Degenerate orbitals and ferromagnetism on a bow tie

N electrons have the one-particle Hamiltonian T for each spin, and a repulsion U > 0 on every site. Find the lowest eigenvalue E₀ and all ground states for
  (a) T = (c₁†c₂ + c₁†c₃ + c₂†c₃ + c₂†c₄ + c₂†c₅ + c₄†c₅ + h.c.) + c₂†c₂; N = 3
  (b) T = (2c₁†c₂ + 2c₁†c₃ + 4c₂†c₃ + 2c₂†c₄ + c₂†c₅ + 2c₄†c₅ + h.c.) + 4c₂†c₂ + 3c₃†c₃ + 3c₄†c₄; N = 3
  (c) T = (2c₁†c₂ + 2c₁†c₃ + c₂†c₃ + 2c₂†c₄ + 2c₂†c₅ + c₄†c₅ + h.c.) + 3c₁†c₁ + 4c₂†c₂; N = 3
  (d) T = (−c₁†c₂ − c₁†c₃ + c₂†c₃ + c₂†c₄ + 2c₂†c₅ + 2c₄†c₅ + h.c.) + c₂†c₂ + 3c₅†c₅; N = 3

(a) With b = c₁ + c₂ + c₃, c₂ + c₄ + c₅, Σ b†b has T's hoppings and the diagonal (1, 2, 1, 1, 1). So T = Σ b†b − Σ c†c, and as the squares and the repulsion are nonnegative, E₀ ≥ −N = −3. Equality requires that no site is doubly occupied, and that all electrons are in orbitals that every b annihilates. These are spanned by
  φ₁ = (−1, 0, 1, 0, 0)
  φ₂ = (1, −1, 0, 1, 0)
  φ₃ = (1, −1, 0, 0, 1)
Filling each with spin up reaches the bound. Sites 3, 4 and 5 belong to one orbital each, so in a ground state each orbital has just one electron. Where two orbitals overlap, avoiding double occupancy then makes their spins symmetric (Mielke and Tasaki). Some of the overlaps link φ₁ and φ₂ at site 1; φ₁ and φ₃ at site 1, so the ground states are one multiplet of spin 3/2, at E₀ = −3.

(b) With b = c₁ + 2c₂ + 2c₃, c₂ + 2c₄ + c₅, Σ b†b has T's hoppings and the diagonal (1, 5, 4, 4, 1). So T = Σ b†b − Σ c†c, and E₀ ≥ −N = −3. The null orbitals are
  φ₁ = (−2, 0, 1, 0, 0)
  φ₂ = (4, −2, 0, 1, 0)
  φ₃ = (2, −1, 0, 0, 1)
Sites 3, 4 and 5 belong to one orbital each. Some of the overlaps link φ₁ and φ₂ at site 1; φ₁ and φ₃ at site 1, so the ground states are one multiplet of spin 3/2, at E₀ = −3.

(c) With b = 2c₁ + c₂ + c₃, 2c₂ + c₄ + c₅, Σ b†b has T's hoppings and the diagonal (4, 5, 1, 1, 1). So T = Σ b†b − Σ c†c, and E₀ ≥ −N = −3. The null orbitals are
  φ₁ = (−1, 0, 2, 0, 0)
  φ₂ = (1, −2, 0, 4, 0)
  φ₃ = (1, −2, 0, 0, 4)
Sites 3, 4 and 5 belong to one orbital each. Some of the overlaps link φ₁ and φ₂ at site 1; φ₁ and φ₃ at site 1, so the ground states are one multiplet of spin 3/2, at E₀ = −3.

(d) With b = c₁ − c₂ − c₃, c₂ + c₄ + 2c₅, Σ b†b has T's hoppings and the diagonal (1, 2, 1, 1, 4). So T = Σ b†b − Σ c†c, and E₀ ≥ −N = −3. The null orbitals are
  φ₁ = (1, 0, 1, 0, 0)
  φ₂ = (−1, −1, 0, 1, 0)
  φ₃ = (−2, −2, 0, 0, 1)
Sites 3, 4 and 5 belong to one orbital each. Some of the overlaps link φ₁ and φ₂ at site 1; φ₁ and φ₃ at site 1, so the ground states are one multiplet of spin 3/2, at E₀ = −3.